The order of the low levels of LiHe₂⁵⁺ (line, R = 2 bohr)

Two electrons move in the continuum around fixed nuclei: Li, He(1) and He(2) lie on a line in that order, with spacing R, where R = 2. In atomic units Ĥ = h₁ + h₂ + 1/r₁₂, with h = −∇²/2 − 3/r_Li − 2/r_He(1) − 2/r_He(2). Energies omit the nuclear repulsion, 4/2 + 6/2 + 6/4 = 6.5. The point group is C∞v, of whose rotations about the z axis only multiples of 45° are used to sort the states. Levels are numbered 1¹Σ⁺, 2¹Σ⁺, … in each sector. How much of their order can be proved?

Bounds are rounded outwards (lower ones down, upper ones up). Gaps come from the printed numbers.

The states of h below −1.25 are counted by the eigenvalues above 1 of its Birman–Schwinger kernel. Expanding that in 1950 Sturmians, with a bound on the rest, shows that eigenvalue number 25 is at most 0.975, so there are only 24: 10×σ + 5×π + 2×δ. Gaussian orbitals |i⟩ approximate those, and 3×σ + 2×π more allow for correlation. Bounds on their residuals prove h ≥ Σ eᵢ|i⟩⟨i| − 1.25(1 − P), where P projects on all 31. These are the main ones used below, with their radius about the centre of charge, their mean inverse distance from each kind of centre (which shows where they sit) and their e:

orbital | √⟨r²⟩ | ⟨1/r_Li⟩ | ⟨1/r_He(1)⟩ | ⟨1/r_He(2)⟩ | e
1σ | 1.77 | 2.97 | 0.52 | 0.25 | −6.016
2σ | 0.977 | 0.54 | 1.96 | 0.55 | −4.498
3σ | 2.26 | 0.30 | 0.63 | 1.92 | −3.730
1π | 1.85 | 0.66 | 0.63 | 0.34 | −2.672
4σ | 1.7 | 0.84 | 0.85 | 0.47 | −2.586

Without repulsion a configuration has its bare energy, the sum of its e. A state with an electron outside P is only known to lie above −6.016 − 1.25 = −7.266, a ceiling on every bound from these orbitals. Bazley's projection restores part of the repulsion: by Cauchy–Schwarz, 1/r₁₂ is at least the operator that is (Q r₁₂ Q)⁻¹ on a set Q of configurations and 0 elsewhere, so that replacement lowers every level. Here Q holds all 961 products, and the true Ĥ in the same space gives upper bounds (39 s). Each gap is relative to the level's distance below the one-electron ion at −6.015.

level | leading configuration (uncertified) | its bare energy | lower | upper | gap
1¹Σ⁺ | (1σ)² 83% | −6.016 − 6.016 = −12.032 | −10.524 | −10.373 | 3.5%
1³Σ⁺ | 1σ 2σ 98% | −6.016 − 4.498 = −10.514 | −10.031 | −10.022 | 0.22%
2¹Σ⁺ | 1σ 2σ 81% | −6.016 − 4.498 = −10.514 | −9.976 | −9.933 | 1.1%
2³Σ⁺ | 1σ 3σ 98% | −6.016 − 3.730 = −9.746 | −9.454 | −9.447 | 0.20%
3¹Σ⁺ | 1σ 3σ 95% | −6.016 − 3.730 = −9.746 | −9.444 | −9.432 | 0.35%
1³Π | 1σ 1π 85% | −6.016 − 2.672 = −8.688 | −8.165 | −8.154 | 0.51%
1¹Π | 1σ 1π 79% | −6.016 − 2.672 = −8.688 | −8.150 | −8.137 | 0.61%
4¹Σ⁺ | (2σ)² 75% | −4.498 − 4.498 = −8.996 | −8.049 | −7.978 | 3.6%
3³Σ⁺ | 1σ 4σ 94% | −6.016 − 2.586 = −8.602 | −7.999 | −7.971 | 1.4%
5¹Σ⁺ | 1σ 4σ 86% | −6.016 − 2.586 = −8.602 | −7.920 | −7.844 | 4.2%

The same calculation puts every other level at −7.824 or above, so exactly 5·1 + 1·2 + 3·3 + 1·6 = 22 states lie lower, counting each level's spin and spatial degeneracy. The proved order is 1¹Σ⁺ < 1³Σ⁺ < 2¹Σ⁺ < 2³Σ⁺ < 3¹Σ⁺ < 1³Π < 1¹Π < {4¹Σ⁺, 3³Σ⁺} < 5¹Σ⁺, with overlapping enclosures in braces. Repulsion puts 1¹Π below 4¹Σ⁺, although 1σ 1π starts 0.308 above (2σ)².

Separate Temple–Lehmann bounds with correlated Gaussians narrow 1¹Σ⁺ to [−10.386160, −10.386112], 1³Σ⁺ to [−10.023368, −10.023221], 2¹Σ⁺ to [−9.938425, −9.938347], 3¹Σ⁺ to [−9.43356, −9.43341] and 1³Π to [−8.15807, −8.15652].

Where one configuration makes up at least half of both a triplet and a singlet of the same symmetry, the best of these enclosures test Hund's rule. The means are those of the pure configuration in each spin:

configuration | levels | ⟨r₁₂⟩ | ⟨1/r₁₂⟩ | singlet − triplet | lower level
1σ 2σ | 1³Σ⁺, 2¹Σ⁺ | 2.19, 2.14 | 0.504, 0.553 | [0.084796, 0.085021] | triplet
1σ 3σ | 2³Σ⁺, 3¹Σ⁺ | 3.77, 3.76 | 0.291, 0.301 | [0.01344, 0.02059] | triplet
1σ 1π | 1³Π, 1¹Π | 1.97, 1.90 | 0.613, 0.687 | [0.00652, 0.02107] | triplet
1σ 4σ | 3³Σ⁺, 5¹Σ⁺ | 1.91, 1.82 | 0.671, 0.835 | [0.051, 0.155] | triplet